A one-dimensional cluster ABC with contact forces

The real line holds one particle A of mass 3, one particle B of mass 3 and one particle C of mass 2. H = Σpᵢ²/2mᵢ + Σgᵢⱼδ(xᵢ − xⱼ) over three pairs (ħ = 1), where g(AB) = −1, g(AC) = 1 and g(BC) = −2. Is ABC stable, and where is the bottom E of its spectrum?

Decimal bounds, including those on the margin of stability, are rounded outwards (lower ones down, upper ones up). Percentages come from the printed bounds.

A pair of reduced mass μ has the cusp exp(−κ|x|), with κ = −μg: κ(AB) = 1 × 3/2 = 3/2, κ(AC) = −1 × 6/5 = −6/5 and κ(BC) = 2 × 6/5 = 12/5. So AB is bound at −½ × 3/2 × 1 = −3/4 and BC is bound at −½ × 12/5 × 2 = −12/5.

Hall–Post: the internal kinetic energy is the sum of the pairs' relative ones with weights (mᵢ + mⱼ)/8, and each weight divides that pair's energy. Dropping the AC repulsion leaves E ≥ −(3/4)/(3/4) − (12/5)/(5/8) = −121/25 = −4.8400.

Barta: E is at least the least Hψ/ψ of any positive ψ. The product ψ of the three cusps cancels every δ, and decays in each gap at the rate a = Σκ of the pairs spanning it. With vᵢ = −∂ᵢ ln ψ/mᵢ, the three orderings up to reflection have
ordering | a | v | Hψ/ψ = −Σ½mv² | probability
ABC | 3/10, 6/5 | −1/10, −3/10, 3/5 | −3/200 − 27/200 − 9/25 = −51/100 | 13/18
ACB | 3/10, 39/10 | −1/10, −9/5, 13/10 | −3/200 − 81/25 − 507/200 = −579/100 | 2/9
BAC | 39/10, 6/5 | −13/10, 9/10, 3/5 | −507/200 − 243/200 − 9/25 = −411/100 | 1/18
The least value, in ACB, proves E ≥ −579/100 = −5.7900. The probabilities go as 1/Πa, and averaging gives E ≤ −113/60 ≤ −1.8833.

The v need not be a gradient. Squaring ∂ᵢ + mᵢvᵢ proves E ≥ −max Σ½mv² whenever the separation speeds of two neighbours, before and after their exchange, add up to at least −2g: 2 for AB, −2 for AC and 4 for BC. The optimum rounds to this, with v reversed and negated in mirror images.
ordering | v | Σ½mv²
ABC | −0.52, −0.43, 1.43 | 2.72785
ACB | −0.04, −1.26, 0.88 | 2.7516
BAC | −1, 0.91, 0.13 | 2.75905
In ACB, for instance, AC has −1.22 − 0.78 = −2 with CAB and CB has 2.14 + 1.86 = 4 with ABC. Hence E ≥ −2.75905.

For an upper bound, let the rate in a gap depend freely on the two groups that it separates: a = 0.51 for A–BC, 3 for B–AC and 2.2 for C–AB.
ordering | probability | v | Σ½mv² | contacts Σga
ABC | 0.5254 | −0.17, −169/300, 1.1 | 1.729 | −0.51 − 4.4 = −4.91
ACB | 0.3853 | −0.17, −1.245, 1 | 3.093 | 0.51 − 6 = −5.49
BAC | 0.0893 | −1, 4/15, 1.1 | 2.817 | −3 + 2.2 = −0.8
The unrounded entries give E ≤ −2.4143, and sums of 3, 8 and 24 such functions give −2.4652, −2.4991 and −2.5031 (0.60 s).

Against E ≤ −2.5031, relative gaps are 93% for Hall–Post, 131% for Barta and 9.6% for the unrounded v, whose bound is −2.7440 (8 ms). Dropping the AC repulsion lowers that to −3.281. Uncertified, the optimum's multipliers (and the trial state) give probability 0.383 (0.489) to ABC, 0.415 (0.395) to ACB and 0.202 (0.116) to BAC, while ⟨δ⟩ is 1.21 (0.77) for AB, 0.10 (0.38) for AC and 2.19 (2.31) for BC.

Thresholds are −12/5 for A + BC, −3/4 for C + AB and 0 for B + AC. So ABC is stable, by at least 0.1031 and at most 0.3440, against A + BC.